Sharing out the kinetic energy in H₄³⁺ as a piece of the simple cubic lattice

Nuclei 1–4, each of charge 1, are fixed at (0,1,0), (1,0,0), (1,1,0) and (1,1,1), in units of 2.5. An electron in ℝ³, at distances r₁, …, r₄ from them, has H = −½Δ − 1/r₁ − 1/r₂ − 1/r₃ − 1/r₄ in atomic units. How well do fragments of fewer than 4 nuclei bound its ground energy E from below?

Bounds are rounded outwards (lower ones down, upper ones up). Gaps, and the percentages of them closed, come from the printed bounds.

The point group C₃v makes the sites within {1,2,4} equivalent. The distances are
site | to 1 | to 2 | to 3 | to 4
1 | 0 | 3.54 | 2.5 | 3.54
3 | 2.5 | 2.5 | 0 | 2.5

If H is an average of Hamiltonians with charges on fewer sites, E is at least the average of their ground energies, since H's ground state is a trial state for each of these fragments. If each fragment's weight is shared among its images under C₃v, it's enough to match the total charges 3 on {1,2,4} and 1 on {3}. Single atoms do best with charge 4 each and the weights 3/4 and 1/4, which gives E ≥ −8. For more sites, a search with linear programs picks weights, and charges in steps of 0.25. Pairs are certified in spheroidal coordinates, larger fragments by Birman–Schwinger.

With nearest-neighbour pairs:
−½Δ − 3/r₁ − 1/r₃ (sites 2.5 apart) ≥ −4.901, weight 1
Its images average to H, so E ≥ −4.901.

With all pairs:
−½Δ − 2/r₁ − 2/r₂ (sites 3.54 apart) ≥ −2.587, weight 1/2
−½Δ − 2/r₁ − 2/r₃ (sites 2.5 apart) ≥ −2.898, weight 1/2
The charges add up: (1/2)(4) + (1/2)(2) = 3 on {1,2,4}; (1/2)(2) = 1 on {3}. So E ≥ −(1/2)(2.587) − (1/2)(2.898) ≥ −2.743.

With triples:
−½Δ − 1.25/r₁ − 1.25/r₂ − 1.25/r₃ (sites 3.54, 2.5, 2.5 apart) ≥ −1.898, weight 3/10
−½Δ − 1.5/r₁ − 1.5/r₂ − 1.25/r₃ ≥ −2.215, weight 1/2
−½Δ − 1.25/r₁ − 1.25/r₂ − 1.25/r₄ (sites 3.54, 3.54, 3.54 apart) ≥ −1.611, weight 1/5
The charges add up: (3/10)(2.5) + (1/2)(3) + (1/5)(3.75) = 3 on {1,2,4}; (3/10)(1.25) + (1/2)(1.25) = 1 on {3}. So E ≥ −(3/10)(1.898) − (1/2)(2.215) − (1/5)(1.611) ≥ −2.000.

All 4 nuclei together, with 16 Sturmian shells each, give −1.7945 ≤ E ≤ −1.7925 in 1.6 s. Gaps are measured from −1.7925.
fragments | site sets tried | lower | gap/(−E) | previous gap closed | added time
atoms | 2 | −8 | 346% | – | –
nearest-neighbour pairs | 1 | −4.901 | 173% | 50% | 0.2 s
all pairs | 2 | −2.743 | 53% | 69% | 80 ms
triples | 2 | −2.000 | 12% | 78% | 7.9 s

By weight, the chosen pairs are 3.02 apart, against 3.02 over all 6 pairs. Searching again without one pair and its equivalents takes −2.743 to −4.901 for {1,2} and −3.555 for {1,3}. The pair bound lets each fragment choose its own state, with these uncertified moments:
state | ⟨−½Δ⟩ | ⟨1/r⟩ at 1,2,4 | ⟨1/r⟩ at 3
{1,2}, charges 2, 2 | 1.91 | 1.12 | –
{1,3}, charges 2, 2 | 1.77 | 1.17 | 1.17
all 4 | 0.52 | 0.481 | 0.866
On average they pay 1.84 of kinetic energy for 4.58 of attraction, where the real state pays 0.52 for 2.3.

The nuclei repel by at least 2.048, so the −2.000 from triples, unlike the atoms' bound, puts this geometry above −0.5, the energy of hydrogen and 3 distant bare nuclei.